Is Seidl's plan optimal for four particles with a Lorentzian repulsion?

On a continuous line, the unit cells from x = 0 to 13 have constant densities ρ = A 0.45, B 0.1, C 0.25, D 0.5, E 0.45, F 0.1, G 0.25, H 0.15, J 0.15, K 0.45, L 0.45, M 0.4, P 0.3. Pairs at distance d repel with w = 9/(d² + 9). V is the least mean repulsion of any plan, a joint distribution of the 4 positions with density ρ.

Bounds on V are rounded outwards (lower ones down, upper ones up), and percentages come from the printed numbers. Numbers after “at least” are rounded down, and those after “within” up, as is the constant κ.

With ∫xρ = 26.7 and ∫x²ρ ≈ 240.33, the mean d² of a pair is at most (2/3)(240.33 − 712.89/4) ≈ 41.4, which would need a fixed centre of mass. As w is falling and convex in d², V ≥ 1.071.

The running totals of ρ are 0.45, 0.55, 0.8, 1.3, 1.75, 1.85, 2.1, 2.25, 2.4, 2.85, 3.3, 3.7, 4. Seidl's plan puts particles where they reach t, t + 1, t + 2 and t + 3, for t uniform in (0, 1), moving linearly through
t | positions | repulsion, at the unrounded positions
0 | 0, 3.4, 6.6, 10.33 | 1.705
0.1 | 0.22, 3.6, 7, 10.56 | 1.693
0.25 | 0.56, 3.9, 8, 10.89 | 1.686
0.3 | 0.67, 4, 8.33, 11 | 1.696
0.4 | 0.89, 4.22, 9, 11.25 | 1.722
0.45 | 1, 4.33, 9.11, 11.38 | 1.719
0.55 | 2, 4.56, 9.33, 11.63 | 1.878
0.7 | 2.6, 4.89, 9.67, 12 | 1.934
0.75 | 2.8, 5, 9.78, 12.17 | 1.943
0.8 | 3, 5.5, 9.89, 12.33 | 1.924
0.85 | 3.1, 6, 10, 12.5 | 1.894
1 | 3.4, 6.6, 10.33, 13 | 1.846
Integrating over t gives V ≤ 1.79863. The plan would be optimal if w were convex in d, but w is concave below d ≈ 1.73. The tangent at d = 3 stays under w down to 0, and using it on that stretch makes w convex and gives V ≥ 1.78858. The two differ because neighbours come within 2.20.

A plan on cell centres becomes a continuous one, with the same distances, when all particles slide together across their cells. This one gives V ≤ 1.844:
probability | cells | d | repulsion, rounded
0.1 | ADGL | 3, 6, 10, 3, 7, 4 | 0.5000 + 0.2000 + 0.0826 + 0.5000 + 0.1552 + 0.3600 = 1.7978
0.15 | ADHL | 3, 7, 10, 4, 7, 3 | 0.5000 + 0.1552 + 0.0826 + 0.3600 + 0.1552 + 0.5000 = 1.7530
0.05 | ADJL | 3, 8, 10, 5, 7, 2 | 0.5000 + 0.1233 + 0.0826 + 0.2647 + 0.1552 + 0.6923 = 1.8181
0.1 | AEJM | 4, 8, 11, 4, 7, 3 | 0.3600 + 0.1233 + 0.0692 + 0.3600 + 0.1552 + 0.5000 = 1.5677
0.05 | AEKM | 4, 9, 11, 5, 7, 2 | 0.3600 + 0.1000 + 0.0692 + 0.2647 + 0.1552 + 0.6923 = 1.6414
0.1 | BEKM | 3, 8, 10, 5, 7, 2 | 0.5000 + 0.1233 + 0.0826 + 0.2647 + 0.1552 + 0.6923 = 1.8181
0.15 | CEKM | 2, 7, 9, 5, 7, 2 | 0.6923 + 0.1552 + 0.1000 + 0.2647 + 0.1552 + 0.6923 = 2.0597
0.05 | CEKP | 2, 7, 10, 5, 8, 3 | 0.6923 + 0.1552 + 0.0826 + 0.2647 + 0.1233 + 0.5000 = 1.8181
0.05 | CFKP | 3, 7, 10, 4, 7, 3 | 0.5000 + 0.1552 + 0.0826 + 0.3600 + 0.1552 + 0.5000 = 1.7530
0.05 | DFKP | 2, 6, 9, 4, 7, 3 | 0.6923 + 0.2000 + 0.1000 + 0.3600 + 0.1552 + 0.5000 = 2.0075
0.15 | DGLP | 3, 7, 9, 4, 6, 2 | 0.5000 + 0.1552 + 0.1000 + 0.3600 + 0.2000 + 0.6923 = 2.0075

For a lower bound, take any plan and round each coordinate up or down at random, independently and without bias, to a mesh of spacing h. That adds a variance of h²/6 on average, so if w″ ≤ κ the repulsion rises by at most κh²/6 for each pair, or κh² in all. Here w″ peaks at d² = 9, and κ = 0.0556 suffices. Whatever the plan, each cell's weight goes equally to its ends, giving node occupations m. So for any potential u on the nodes, the rounded plan costs at least the mesh bound, Σmu + min(repulsion − Σu), minimized over all their configurations. For h = 1, with an optimal u rounded:
x = 0, 1, 2, 3, 4, 5, 6, 7, 8, 9, 10, 11, 12, 13: m = 0.225, 0.275, 0.175, 0.375, 0.475, 0.275, 0.175, 0.2, 0.15, 0.3, 0.45, 0.425, 0.35, 0.15; u = 0, 0.185, 0.423, 0.664, 0.709, 0.644, 0.592, 0.637, 0.605, 0.67, 0.735, 0.537, 0.299, 0.045
Rounded down, Σmu is 2.0809 and the minimum is −0.2835, with particles at 0, 4, 7 and 11.

Finer meshes, with upper bounds from sliding plans across cells of side h (the best of which stands for V in gap/V), give
h | nodes | mesh bound | κh², rounded up | V ≥ | V ≤ | gap/V | time
1 | 14 | 1.797 | 0.056 | 1.741 | 1.844 | 5.7% | 0.02 s
1/2 | 27 | 1.7997 | 0.0139 | 1.7858 | 1.8089 | 1.3% | 0.04 s
1/4 | 53 | 1.7984 | 0.0035 | 1.7949 | 1.8015 | 0.37% | 0.3 s
1/8 | 105 | 1.79866 | 0.00087 | 1.79779 | 1.79927 | 0.082% | 2 s

The best of these bounds are 1.79779 ≤ V ≤ 1.79863, so Seidl's plan is within 0.047%, but not proved optimal. Changing the range in w = s/(d² + s), and taking the better of the mesh h = 1/8 and the bounds from Seidl's plan:
s | V ≥ | V ≤ | Seidl's plan | which is
1 | 0.3398 | 0.3399 | 0.3399 | optimal, as the tangent at d = 1 leaves w unchanged at all its distances
4 | 1.0605 | 1.0606 | 1.0606 | optimal, as the tangent at d = 2 leaves w unchanged at all its distances
25 | 2.9566 | 2.9573 | 2.9687 | too high by at least 0.38%
81 | 4.2762 | 4.2766 | 4.3230 | too high by at least 1.0%